How much charge puts NaLi¹³⁺'s 2pπ level at −19.53125?

An electron in ℝ³ has H = −½Δ − λ(11/r_A + 3/r_B) in atomic units, with A and B fixed 0.8 apart. 2pπ is the lowest level with axial angular momentum 1. We enclose the coupling λ at which its energy is −19.53125.

Bounds are rounded outwards (lower ones down, upper ones up), and the denominator ⟨P·WP⟩ is rounded down. Gaps come from the printed bounds.

Put ξ = (r_A+r_B)/0.8, η = (r_B−r_A)/0.8 and ψ = (x+iy)e^(−2.5ξ)P(ξ,η), with AB along z. Times 2r_Ar_B, the equation becomes LP = λWP, with W = 11.2ξ + 6.4η ≥ 4.8 and
LP = −(ξ²−1)(P_ξξ − 5P_ξ) − 4ξ(P_ξ − 2.5P) − (1−η²)(P_ηη − 6.25P) + 4ηP_η.
L is symmetric for the weight [(ξ²−1)(1−η²)]e^(−5ξ), under which ξ and η are independent, with ⟨ξ⟩ = 43/30, ⟨ξ²⟩ = 161/75, ⟨ξ³⟩ = 169/50, ⟨ξ⁴⟩ = 2111/375, ⟨η²⟩ = 1/5, ⟨η⁴⟩ = 3/35, ⟨η⁶⟩ = 1/21, ⟨η⁸⟩ = 1/33, ⟨η¹⁰⟩ = 3/143 and ⟨η¹²⟩ = 1/65.

λ is the lowest eigenvalue of this problem, and Temple's bound needs a floor ρ under the second. The values of 1/λ are the eigenvalues of the attraction relative to −½Δ + 19.53125. For one charge Z they are (4/25)Z times 1/2 (once), 1/3, 1/4, …, from hydrogen's levels at m = 1. By Weyl's inequality, the sum's second is at most A's second plus B's first. So 1/λ₂ ≤ (44/25)(1/3) + (12/25)(1/2), and ρ = 75/62 will do. Adding the two top ones already gives λ ≥ 25/28.

L acts as
L(1) = 6.25 + 10ξ − 6.25η²,
L(η) = 10.25η + 10ξη − 6.25η³,
L(η²) = −2 + 16.25η² + 10ξη² − 6.25η⁴,
L(η³) = −6η + 24.25η³ + 10ξη³ − 6.25η⁵,
L(ξη⁴) = −12ξη² − 5η⁴ + 30.25ξη⁴ + 15ξ²η⁴ − 6.25ξη⁶,
so P = 2 + 4η + 5η² + 4η³ + ξη⁴ has LP = 2.5 + 20ξ + 17η + 40ξη + 68.75η² + 38ξη² + 72η³ + 40ξη³ − 36.25η⁴ + 30.25ξη⁴ − 25η⁵ + 15ξ²η⁴ − 6.25ξη⁶ and WP = 22.4ξ + 12.8η + 44.8ξη + 25.6η² + 56ξη² + 32η³ + 44.8ξη³ + 25.6η⁴ + 11.2ξ²η⁴ + 6.4ξη⁵.
Then ⟨P·LP⟩/⟨P·WP⟩ ≈ 369.831/360.408, the mean, is between 1.0261 and 1.0262, so λ ≤ 1.0262. The residual f = LP − 1.03WP is
2.5 − 3.072ξ + 3.816η − 6.144ξη + 42.382η² − 19.68ξη² + 39.04η³ − 6.144ξη³ − 62.618η⁴ + 30.25ξη⁴ − 25η⁵ + 3.464ξ²η⁴ − 6.592ξη⁵ − 6.25ξη⁶.
Averaged over η, f² is about 87.730 − 125.12ξ + 49.233ξ² − 2.8745ξ³ + 0.36362ξ⁴, and its exact coefficients give ⟨f²⟩ ≤ 6.41. The variance is at most ⟨f²/W⟩/⟨P·WP⟩, and W ≥ 4.8 puts that under 6.41/(4.8×360.408) ≤ 0.00371. Temple's bound, mean − variance/(ρ − mean), is λ ≥ 1.0261 − 0.00371/(75/62 − 1.0262) ≥ 1.005.

Goerisch's device recovers what W ≥ 4.8 wastes: for any polynomial w, ⟨f²/W⟩ ≤ 2⟨fw⟩ − ⟨Ww²⟩ + ⟨(f−Ww)²⟩/4.8. From 1.34 at w = 0, the best w of degrees (0,1) in ξ and η gives 1.23 (λ ≥ 1.0074), (1,2) gives 0.757 (λ ≥ 1.0146), (1,4) gives 0.447 (λ ≥ 1.0193), (2,6) gives 0.347 (λ ≥ 1.0208) and (4,8) gives 0.343 (λ ≥ 1.0209).

At w = 0, dropping any term but the 2 from 2 + 4η + 5η² + 4η³ + ξη⁴ leaves only λ ≤ 1.11 without 4η, only λ ≤ 1.09 without 5η², [0.65, 1.05] without 4η³ and [0.970, 1.028] without ξη⁴.

Lehmann's method maximizes Temple's bound over all P of given degrees in ξ and η, still with ρ = 75/62. The small w has the same degrees as P, and the large w, which the gap refers to, one more in ξ and two more in η. Each row raises whichever degree turns out to help more.
degrees | λ ≥ (small w) | λ ≥ (large w) | λ ≤ | gap/λ | time
(0,0) | none | none | 1.205 | – | 1 ms
(0,1) | 0.476 | 0.862 | 1.077 | 21% | 2 ms
(0,2) | 0.922 | 0.988 | 1.036 | 4.7% | 5 ms
(0,3) | 0.997 | 1.016 | 1.028 | 1.2% | 4 ms
(0,4) | 1.0125 | 1.0221 | 1.0261 | 0.39% | 5 ms
(1,4) | 1.02305 | 1.02432 | 1.02523 | 0.089% | 20 ms
(1,5) | 1.02477 | 1.02503 | 1.02516 | 0.013% | 30 ms
(2,5) | 1.024996 | 1.025089 | 1.025150 | 0.0060% | 60 ms
(2,6) | 1.0251279 | 1.0251404 | 1.0251465 | 0.00060% | 70 ms

By scaling, charges 11 and 3 at the distance 0.8λ have the energy (−19.53125)/λ². By the virial theorem, distance times energy falls as they part, so NaLi¹³⁺ at 0.8 has 2pπ above (−19.53125)/1.02514 ≥ −19.06.